The three lowest ¹Pᵉ levels of Be²⁺, with the repulsion screened at κ = 0.15

Two electrons move in continuous space around a fixed nucleus of charge 4. In atomic units,
H = p₁²/2 + p₂²/2 − 4/r₁ − 4/r₂ + exp(−0.15r₁₂)/r₁₂.
The ¹Pᵉ sector has L = 1, even parity and symmetry in the positions of 1 and 2. It has no s orbitals, so its continuum starts at E∞ = −2, the 2p energy of Be³⁺. Enclose its lowest levels E₁ ≤ E₂ ≤ E₃, relative to the binding energies Bₖ = E∞ − Eₖ, taking the bound on E₄ from a homotopy.

Bounds and the final ranges are rounded outwards (lower ends down, upper ends up), but Ritz values along the path to the nearest. Gaps, shortfalls and margins come from the printed numbers, unless stated otherwise.

The start. Dropping exp(−0.15r₁₂)/r₁₂ leaves the hydrogenic H(0), whose lowest ¹Pᵉ levels are at least −2.8889 (2p3p), −2.5000 (2p4p), −2.3200 (2p5p), −2.2223 (2p6p), −2.1633 (2p7p), −2.1250 (2p8p), −2.0988 (2p9p), −2.0800 (2p10p), −2.0662 (2p11p), −2.0556 (2p12p) and −2.0474 (2p13p).

The homotopy. H(t) = H(0) + t × exp(−0.15r₁₂)/r₁₂ increases with t, so a lower bound on a level holds for all later t. Each step picks a t at which level j is still under the known bound ρ on level j + 1, and bounds level j by Temple's inequality, Eⱼ ≥ ⟨H⟩ − σ²/(ρ − ⟨H⟩), for a function of 113 terms with variance σ². It starts from H(0)'s level 5, and rounds each bound down:
t | known | ⟨H(t)⟩ | σ² | new
1 | E₅ ≥ −2.1633 | −2.19484 | 3.69e-7 | E₄ ≥ −2.1949
So the index falls from 5 to 4, and that level's Ritz value at t = 1 is −2.1948.

The lowest Ritz values along the path, in the homotopy's space of 113 terms:
t | E₁ | E₂ | E₃ | E₄
0 | −2.8889 | −2.5000 | −2.3200 | −2.2222
0.25 | −2.8382 | −2.4747 | −2.3068 | −2.2148
0.5 | −2.7895 | −2.4508 | −2.2943 | −2.2078
0.75 | −2.7428 | −2.4282 | −2.2826 | −2.2012
1 | −2.6981 | −2.4070 | −2.2715 | −2.1948

Temple and Lehmann. Take the bound on E₄ as ρ = −2.1949. No level lies between E₃ and ρ, so (H − E₃)(H + 2.1949) ≥ 0. Any ψ with ⟨H⟩ < −2.1949 and variance σ² then gives E₃ ≥ ⟨H⟩ − σ²/(−2.1949 − ⟨H⟩). Temple's bound uses the third Rayleigh–Ritz function, and Lehmann's the function that maximizes the right-hand side, among
ψ = AP(Ω) exp(−2r₁ − 0.78r₂) + AP(Ω − 2) exp(−3r₁ − 3r₂) + (1 ↔ 2),
where wⱼ = xⱼ + iyⱼ, A = w₁z₂ − z₁w₂, and each P(n) is any polynomial of degree n in r₁, r₂, r₁₂ (absent for n < 0). The table gives the Ritz upper bound, that function's variance, the two lower bounds, and the gap from Lehmann to Ritz.
Ω | terms | Ritz | σ² | Temple | Lehmann | gap/B₃ | seconds
1 | 4 | −0.89 | 1.04 | – | – | – | 0.04
2 | 10 | −2.06 | 0.357 | – | – | – | 0.06
3 | 21 | −2.266 | 0.0104 | −2.42 | −2.289 | 0.085 | 0.2
4 | 38 | −2.27147 | 1.62e-4 | −2.2736 | −2.27161 | 5.2e-4 | 0.3
5 | 63 | −2.271532637 | 2.71e-6 | −2.271569 | −2.2715394 | 2.5e-5 | 0.6
6 | 97 | −2.271532965 | 1.71e-7 | −2.2715352 | −2.2715341 | 4.2e-6 | 1
7 | 142 | −2.271532974 | 2.79e-8 | −2.27153334 | −2.27153312 | 5.4e-7 | 2
Up to Ω = 2 the Ritz value exceeds −2.1949, so no lower bound is given. At Ω = 3, by the unrounded values, Lehmann gives up about 0.0027 in ⟨H⟩ to cut σ² from 0.0104 to 0.00168. Interval arithmetic certifies −2.27153312 ≤ E₃ ≤ −2.271532974, and the upper bound gives the scale B₃ ≈ 0.2715.

A certificate of 10 terms:
ψ = (1 + 0.324r₁₂ + 0.615r₂² − 0.0898r₂r₁₂ + 0.00792r₁r₁₂ − 0.28r₂³ − 0.00133r₁r₂r₁₂ + 0.0265r₂⁴ + 0.000365r₂²r₁₂²) A exp(−2r₁ − 0.78r₂) + (−2.95r₂²) A exp(−3r₁ − 3r₂) + (1 ↔ 2)
has ⟨H⟩ ≈ −2.27142 and σ² ≈ 1.19e-4. Subtracting 1.19e-4/0.07652 gives E₃ ≥ −2.2730, which is 0.0054 B₃ short of the upper bound. Refitting without each term in turn, with unrounded coefficients, multiplies the shortfall by 3.9, 4.2, 22, 3.0, 1.1, 69, 1.0, 95, 1.6, 2.6.

Where the slack in E₃ is. By quadrature, each range of the larger distance holds these shares of the Ritz function's probability and variance:
max(r₁, r₂) | probability at Ω = 6 | σ² at Ω = 3 | σ² at Ω = 6
below 0.5 | < 0.1% | 5.9% | 2.8%
0.5 to 2 | 1.4% | 68.7% | 40.7%
2 to 10 | 33.0% | 21.6% | 52.8%
10 to 30 | 65.6% | 3.8% | 3.7%
above 30 | < 0.1% | < 0.1% | < 0.1%

Level 2. The lower bound on E₃, rounded down, now serves as ρ = −2.272, with
ψ = AP(Ω) exp(−2r₁ − 0.98r₂) + AP(Ω − 2) exp(−3r₁ − 3r₂) + (1 ↔ 2).
Ω | terms | Ritz | σ² | Temple | Lehmann | gap/B₂ | seconds
1 | 4 | −2.19 | 0.380 | – | – | – | 0.03
2 | 10 | −2.400 | 0.01036 | −2.481 | −2.425 | 0.061 | 0.04
3 | 21 | −2.40685 | 2.97e-4 | −2.4091 | −2.40709 | 5.9e-4 | 0.2
4 | 38 | −2.4069560 | 7.71e-6 | −2.407014 | −2.4069643 | 2.0e-5 | 0.3
5 | 63 | −2.4069572 | 2.97e-7 | −2.4069595 | −2.4069585 | 3.2e-6 | 0.6
Up to Ω = 1 the Ritz value exceeds −2.272, so no lower bound is given. At Ω = 2, by the unrounded values, Lehmann gives up about 0.0037 in ⟨H⟩ to cut σ² from 0.01036 to 0.00351. So −2.4069585 ≤ E₂ ≤ −2.4069572, and the upper bound gives the scale B₂ ≈ 0.4070.

A certificate of 9 terms:
ψ = (r₂ + 1.02r₁ + 0.237r₁₂ − 0.547r₁r₂ + 0.0896r₁r₁₂ − 0.0271r₁₂² + 0.0705r₁r₂² − 0.015r₂⁴ − 0.00362r₁r₂²r₁₂) A exp(−2r₁ − 0.98r₂) + (1 ↔ 2)
has ⟨H⟩ ≈ −2.406064 and σ² ≈ 2.49e-4. Subtracting 2.49e-4/0.134064 gives E₂ ≥ −2.40793, which is 0.0024 B₂ short of the upper bound. Refitted without each term in turn, the shortfall grows by factors of 100, 11, 4.6, 5.6, 1.9, 2.4, 3.0, 300, 1.7.

Uncertified moments of three trial functions for E₂, where a cusp is the mean logarithmic slope of ψ/A at contact:
function | Ritz, Ω = 2 | Lehmann, Ω = 2 | Ritz, Ω = 5
⟨r₁⟩ = ⟨r₂⟩ | 3.598 | 3.464 | 3.945
⟨r₁₂⟩ | 6.140 | 5.882 | 6.801
⟨1/r₁₂⟩ | 0.1988 | 0.2129 | 0.1780
cusp in r₁ (Kato's value: −2) | −2.049 | −2.009 | −2.000

Level 1. The lower bound on E₂, rounded down, now serves as ρ = −2.407, with
ψ = AP(Ω) exp(−2r₁ − 1.3r₂) + AP(Ω − 2) exp(−3r₁ − 3r₂) + (1 ↔ 2).
Ω | terms | Ritz | σ² | Temple | Lehmann | gap/B₁ | seconds
0 | 1 | −2.539 | 0.322 | −5.0 | −5.0 | 3.5 | 0.02
1 | 4 | −2.6939 | 0.00928 | −2.727 | −2.706 | 0.017 | 0.03
2 | 10 | −2.69808 | 1.84e-4 | −2.69872 | −2.69823 | 2.1e-4 | 0.04
3 | 21 | −2.6981334 | 4.78e-6 | −2.698150 | −2.6981376 | 6.0e-6 | 0.2
4 | 38 | −2.698134034 | 2.76e-7 | −2.69813499 | −2.69813461 | 8.3e-7 | 0.2
So −2.69813461 ≤ E₁ ≤ −2.698134034, and the upper bound gives the scale B₁ ≈ 0.6981.

A certificate of 8 terms:
ψ = (1 + 0.632r₁ + 0.357r₂² − 0.255r₁r₂ + 0.124r₂r₁₂ + 0.151r₁r₁₂ + 0.0138r₂³ − 0.00915r₂r₁₂²) A exp(−2r₁ − 1.3r₂) + (1 ↔ 2)
has ⟨H⟩ ≈ −2.697937 and σ² ≈ 9.84e-5. Subtracting 9.84e-5/0.290937 gives E₁ ≥ −2.69828, which is 2.1e-4 B₁ short of the upper bound. Refitted without each term in turn, the shortfall grows by factors of 5.1, 4.4, 11, 8.0, 23, 7.9, 1.3, 4.9.

What mattered for E₁. With the space at Ω = 3 restricted in one way at a time, the unrounded bounds lie this far from the unrounded Ritz value at Ω = 4, in units of B₁:
restriction | terms | Ritz above | Lehmann below
full space | 21 | 8.6e-7 | 5.1e-6
without exp(−3r₁ − 3r₂) | 20 | 1.1e-6 | 5.1e-6
no r₁₂ in P | 11 | 0.0015 | 0.011
even powers of r₁₂ in P | 14 | 1.1e-4 | 0.0020
P linear in r₁₂ | 17 | 1.2e-5 | 2.0e-4
P quadratic in r₁₂ | 20 | 1.0e-6 | 1.0e-5

What the starting level buys:
start at t = 0 | steps in t | E₄ ≥ | margin over E₃'s upper bound, in B₃
E₄ ≥ −2.2223 | none | −2.2223 | 0.18
E₅ ≥ −2.1633 | 1 | −2.1949 | 0.28
E₆ ≥ −2.125 | 1, 1 | −2.1949 | 0.28
E₇ ≥ −2.0988 | 1, 1, 1 | −2.1949 | 0.28
E₈ ≥ −2.08 | 1, 1, 1, 1 | −2.1949 | 0.28
E₉ ≥ −2.0662 | 1, 1, 1, 1, 1 | −2.1949 | 0.28
E₁₀ ≥ −2.0556 | 1, 1, 1, 1, 1, 1 | −2.1949 | 0.28
E₁₁ ≥ −2.0474 | 1, 1, 1, 1, 1, 1, 1 | −2.1949 | 0.28

What follows. One unit of energy is about 27.211 eV, and the approximate values come from the lower ends. The last 2 columns show how far each lower bound falls short of the best upper one, divided by that level's scale.
k | Bₖ | ≈ Bₖ in eV | H(0) | Lehmann
1 | 0.698134034 to 0.698134610 | 19.0 | 0.27 | 8.3e-7
2 | 0.4069572 to 0.4069585 | 11.1 | 0.23 | 3.2e-6
3 | 0.271532974 to 0.271533120 | 7.39 | 0.18 | 5.4e-7
The fourth ¹Pᵉ level is bound by at most 0.20.